Lower bounds from smaller clusters, for charges (−1, −2, +1, +2) of masses (5, 3, 1.5, 1) in a plane

Four point charges move in a continuous plane, with H = Σ pᵢ²/2mᵢ + Σᵢ<ⱼ qᵢqⱼ/rᵢⱼ and ħ = 1. Particles 1 to 4 have charges −1, −2, +1, +2 and masses 5, 3, 1.5, 1. E is the bottom of the spectrum, at zero total momentum. Labels such as 13 name groups of particles. Bound E by splitting H.

Bounds are rounded outwards (lower ones down, upper ones up). Gaps, and percentages of them, come from the printed numbers.

If H is split into pieces, E is at least the sum of their ground energies. An attraction −g/r with kinetic energy νk²/2, where the momentum k is conjugate to the separation, has the ground energy −2g²/ν. An isolated pair has ν = 1/mᵢ + 1/mⱼ:
attracting pairs | g | ν | energy alone
13 | 1 | 13/15 | −30/13
14 | 2 | 1.2 | −20/3
23 | 2 | 1 | −8
24 | 4 | 4/3 | −24

Drop the repulsions (12, 34) and divide each particle's kinetic energy equally among its attractions. Rounded down, the pairs get ν₁₃ = 13/30; ν₁₄ = 0.6; ν₂₃ = 0.5; ν₂₄ = 2/3, so E ≥ −2[1/(13/30) + 4/0.6 + 4/0.5 + 16/(2/3)] ≥ −81.949. Better, particle 1 gives 0.22 to 13 and 0.78 to 14; 2 gives 0.07 to 23 and 0.93 to 24; 3 gives 0.3 to 13 and 0.7 to 23; 4 gives 0.33 to 14 and 0.67 to 24. Then ν₁₃ = 0.244; ν₁₄ = 0.486; ν₂₃ = 0.49; ν₂₄ = 0.98, and E ≥ −2[1/0.244 + 4/0.486 + 4/0.49 + 16/0.98] ≥ −73.638.

At zero total momentum p₁ can be eliminated, and any combination Σcₙpₙ with cⱼ − cᵢ = 1 (and c₁ = 0) is conjugate to the separation of i and j. A semidefinite program picks
k₁₃ = 0.379p₂ + p₃ + 0.301p₄, ν₁₃ = 0.393
k₁₄ = 0.566p₂ + 0.379p₃ + p₄, ν₁₄ = 0.7
k₂₃ = −0.317p₂ + 0.683p₃ − 0.163p₄, ν₂₃ = 0.749
k₂₄ = −0.387p₂ − 0.139p₃ + 0.613p₄, ν₂₄ = 1.179
To three decimals, Σνk² is 0.533p₂² + 0.866p₃² + 1.199p₄² + 0.401p₂·p₃ + 0.4p₂·p₄ + 0.399p₃·p₄, and twice the kinetic energy is 0.533p₂² + 0.867p₃² + 1.2p₄² + 0.4p₂·p₃ + 0.4p₂·p₄ + 0.4p₃·p₄. Unrounded, the latter minus the former is positive semidefinite. So E ≥ −2[1/0.393 + 4/0.7 + 4/0.749 + 16/1.179] ≥ −54.341.

A triple can also keep part of a repulsion. Each takes a positive part of the kinetic form, which fixes its three ν (rounded here, with their shares of the isolated values; the rest of each is spent in triples that lack that pair). Its energy is at least inf (hφ)/φ for its Hamiltonian h and any φ > 0 (Barta). Here log φ is a polynomial of 255 terms in compactified distances, and Bernstein expansions verify the infimum. With optimized shares:
134: potential −0.39/r₁₃ − 0.12/r₁₄ + 0.16/r₃₄, with ν₁₃ = 0.25161 (29%), ν₁₄ = 0.07032 (5.9%), ν₃₄ = 0.06191 (3.7%). Its pair 13 alone would have −1.209, and the triple is above −1.2389.
234: potential −1.72/r₂₃ − 1.68/r₂₄ + 1.84/r₃₄, with ν₂₃ = 0.6460 (65%), ν₂₄ = 0.5300 (40%), ν₃₄ = 0.4402 (26%). Its pair 24 alone would have −10.65, and the triple is above −11.0380.
123: potential −0.61/r₁₃ − 0.28/r₂₃ + 0.2/r₁₂, with ν₁₃ = 0.4242 (49%), ν₂₃ = 0.2560 (26%), ν₁₂ = 0.0407 (7.6%). Its pair 13 alone would have −1.754, and the triple is above −2.3028, by a smaller φ of 71 terms.
124: potential −1.88/r₁₄ − 2.32/r₂₄ + 1.8/r₁₂, with ν₁₄ = 0.9523 (79%), ν₂₄ = 0.8020 (60%), ν₁₂ = 0.1690 (32%). Its pair 24 alone would have −13.42, and the triple is above −14.4554.
So E ≥ −1.2389 − 11.0380 − 2.3028 − 14.4554 ≥ −29.036.

From above, 200 correlated Gaussians give E ≤ −26.838, in ball arithmetic. Relative to that energy:
pieces | E ≥ | gap | seconds
pairs, equal shares | −81.949 | 205% | –
pairs, tuned shares | −73.638 | 174% | –
pairs, mixed momenta | −54.341 | 102% | 0.03
triples | −29.036 | 8.2% | 240
Thus −29.036 ≤ E ≤ −26.838, from the row for triples. Triples close 92% of the gap that pairs leave.

The rest is uncertified. The triples' own trial energies add up to −28.600, so up to about 20% of their gap comes from bounding them, and the rest from the splitting. With the repulsions dropped, the best triples would give about −51.8. In the Gaussian state the repulsion is 6.14 (12) and 5.94 (34), or 44% of the pairs' gap of 27.503. Each triple's mean in that state exceeds its bound. The last column is the loss, relative to |E|, of the best splitting without that triple and its copies.
triple | mean | excess, over all copies | loss without it
134 | −0.9794 | 0.2595 | under 0.5%
234 | −10.1544 | 0.8836 | 22%
123 | −1.8635 | 0.4393 | 0.62%
124 | −13.8409 | 0.6145 | 34%

The relaxations' optimal ⟨1/r⟩, beside the Gaussian state's:
pairs | coupling | pairs' optimum | triples' optimum | Gaussians
12 | +2 | dropped | 3.5 | 3.07
13 | −1 | 10.2 | 5.7 | 4.57
14 | −2 | 11.4 | 5.2 | 3.81
23 | −2 | 10.7 | 5.2 | 3.88
24 | −4 | 13.6 | 11 | 11.4
34 | +2 | dropped | 2.8 | 2.97